Ground-state conditions on ⟨Z⟩ for the spin-1/2 anisotropic XY model in a field on the triangular lattice, η = 0.5, h = 1.5

Spins 1/2 with Pauli matrices X, Y, Z sit on the infinite triangular lattice. Its 2D cell has one site (A), and A(1,0) is A shifted by (1,0) cells. Each cell's three bonds are equivalent, with J = 1: A–A(1,0), A–A(0,1), A–A(1,−1).
H = Σ J (XᵢXⱼ + η YᵢYⱼ) − h Σ Zᵢ counts each bond once, with η = 0.5 and h = 1.5. Bound m, the mean of ⟨Z⟩ over the sites, from both sides, for every periodic state that has the least energy per site, e.

Bounds and ranges are rounded outwards (lower ends down, upper ends up). Widths and percentages come from the printed numbers.

Let x be the mean of ⟨XX⟩ over the bonds, y that of ⟨YY⟩ over the bonds and m that of ⟨Z⟩ over the sites. Then e = 3x + 1.5 y − 1.5 m. A ground state is stationary, ⟨[H, O]⟩ = 0 for any local O. It is also stable, ⟨P†[H, P]⟩ ≥ 0, as no local operator P can lower its energy (Bratteli–Kishimoto–Robinson). Both conditions are linear in the state, so they survive averaging over symmetries.

Call A site 0 and its neighbours A(1,0), A(−1,0), A(0,1), A(0,−1), A(1,−1), A(−1,1) sites 1 to 6. Then
  [H, X₀]/2i = −1.5 Y₀ − 0.5 Z₀Y₁ − 0.5 Z₀Y₂ − 0.5 Z₀Y₃ − 0.5 Z₀Y₄ − 0.5 Z₀Y₅ − 0.5 Z₀Y₆
  [H, Y₀]/2i = 1.5 X₀ + Z₀X₁ + Z₀X₂ + Z₀X₃ + Z₀X₄ + Z₀X₅ + Z₀X₆
For P = aX₀ + ibY₀, stability reads a²(1.5 m − 3y) + 2ab(−1.5) + b²(1.5 m − 6x) ≥ 0 for all real a and b. In particular a = ±b gives 3m − 3y − 6x − 3 ≥ 0 and 3m − 3y − 6x + 3 ≥ 0.
Stationarity of Y₀X₁, with equivalent strings merged and A(2,0) as site 7 and A(1,1) as site 8, is
  0.5 m + 1.5 x − 1.5 y − ⟨Y₀Z₁Y₃⟩ − 0.5 ⟨Y₀Z₁Y₇⟩ − ⟨Y₀Z₁Y₈⟩ + ⟨Z₀X₁X₂⟩ + 2⟨Z₀X₁X₃⟩ + 2⟨Z₀X₁X₄⟩ = 0.

Any state bounds e from above. These repeat a unit along the given cell vectors, perhaps with commuting or disjoint gates on top, so that interval arithmetic can evaluate them on the infinite lattice.
optimized unit | repeated by | e ≤
three unentangled spins | (1,1) (1,−2) | −1.75 + 10⁻⁶
three spins with 9 commuting gates exp(−iθSᶻSᶻ), one a bond, in local axes | (1,1) (1,−2) | −1.7578
one 16-site and one 2-site cluster | (4,−2) (1,4) | −1.7559
one 12-site cluster joined by three 4-site gates | (3,0) (2,−4) | −1.7585

The matrix ⟨P†Q⟩ over any list of operators is positive semidefinite in every state. A ground state averaged over symmetries keeps its energy, so entries can be equated under translations and 12 point operations, and many vanish or coincide by spin symmetries and time reversal. Optimizing over the remaining entries, or moments, is a semidefinite program, whose dual certificate is verified in interval arithmetic. The list is centred on A, with 1 included, and reach is the sum of an operator's sites' distances from the centre, in bonds. This positivity uses X, Y, Z to reach 3 (111); H's own bond strings to reach 3 (60); other Pauli strings on bonds to reach 2 (84); products of spins two steps apart to reach 2 (189). Stability uses X, Y, Z to reach 3 (111); bond strings to reach 1 (54). The equations come from those short products O of two listed operators whose commutator needs no new moment. Each row minimizes and maximizes m, and also e where no trial energy is assumed.
row | constraints | moments | equations | m | width, of the possible 2 | e | seconds for m
1 | positivity, and e at most the unentangled state's | 659 | 0 | 0.452 to 0.761 | 15% | ≥ −1.7761 | 4
2 | positivity, and e at most the best trial state's | 659 | 0 | 0.484 to 0.739 | 13% | ≥ −1.7761 | 4
3 | positivity and stationarity, with no trial state | 659 | 12 | −0.940 to 0.960 | 95% | −1.7756 to 3.2227 | 3
4 | row 3, and stability for P on one site | 659 | 12 | 0.178 to 0.960 | 39% | −1.7756 to −1.4999 | 4
5 | row 3, and stability for sums of one-site operators | 739 | 22 | 0.251 to 0.895 | 32% | −1.7756 to −1.5077 | 4
6 | row 5, with bond strings in those sums | 1244 | 79 | 0.309 to 0.885 | 29% | −1.7756 to −1.5375 | 6
7 | row 6 without stationarity | 1244 | 0 | 0.276 to 0.886 | 31% | −1.7761 to −1.5271 | 6
8 | row 6, and e at most the best trial state's | 1244 | 79 | 0.494 to 0.713 | 11% | ≥ −1.7756 | 6
9 | row 8 with longer lists | 2945 | 189 | 0.521 to 0.708 | 9.4% | ≥ −1.7716 | 42

Row 9 takes H's own bond strings to reach 5 (144); other Pauli strings on bonds to reach 3 (210) for positivity and X, Y, Z to reach 4 (183); bond strings to reach 2 (108) for stability. The trial energy alone (row 2) leaves a window of 0.255, stability and stationarity alone (row 6) leave 0.576, and together (row 8) they leave 0.219. With no wavefunction at all, the conditions prove e ≤ −1.5375, which is weaker than even the unentangled state.

The rows' certificates aren't printed. Row 9 gives the best lower bound on e, and a trial state the best upper one. So −1.7716 ≤ e ≤ −1.7585, which is 0.0085 to 0.0216 below the unentangled state's −1.75. Diagonalizing 16 sites with periods (4,−4) (2,2) gives an uncertified −1.7293, which the upper bound rules out for the infinite lattice.
The result is 0.521 ≤ m ≤ 0.708, from row 9. The unentangled state has 0.667, and the best trial state has 0.649. Row 8 also bounds other symmetry-averaged means:
mean | proved range
x | −0.277 to −0.227
y | −0.139 to 0.027
XX on A–A(1,1) (2 steps apart) | 0.354 to 0.565
XX on A–A(2,0) (2 steps apart) | −0.293 to −0.078
XX on A–A(2,1) (3 steps apart) | −0.312 to −0.141
XX on A–A(3,0) (3 steps apart) | 0.182 to 0.634

At other fields, row 6 needs no trial state to give:
h | m | e | width of e's range, relative to its lower end
0.5 | −0.186 to 0.608 | −1.4133 to −0.5940 | 58%
1 | 0.008 to 0.770 | −1.5348 to −1.0239 | 33%
2 | 0.689 to 0.951 | −2.1315 to −2.0601 | 3.3%
2.5 | 0.900 to 0.974 | −2.5678 to −2.5562 | 0.45%
3.5 | 0.986 to 0.989 | −3.5436 to −3.5428 | 0.023%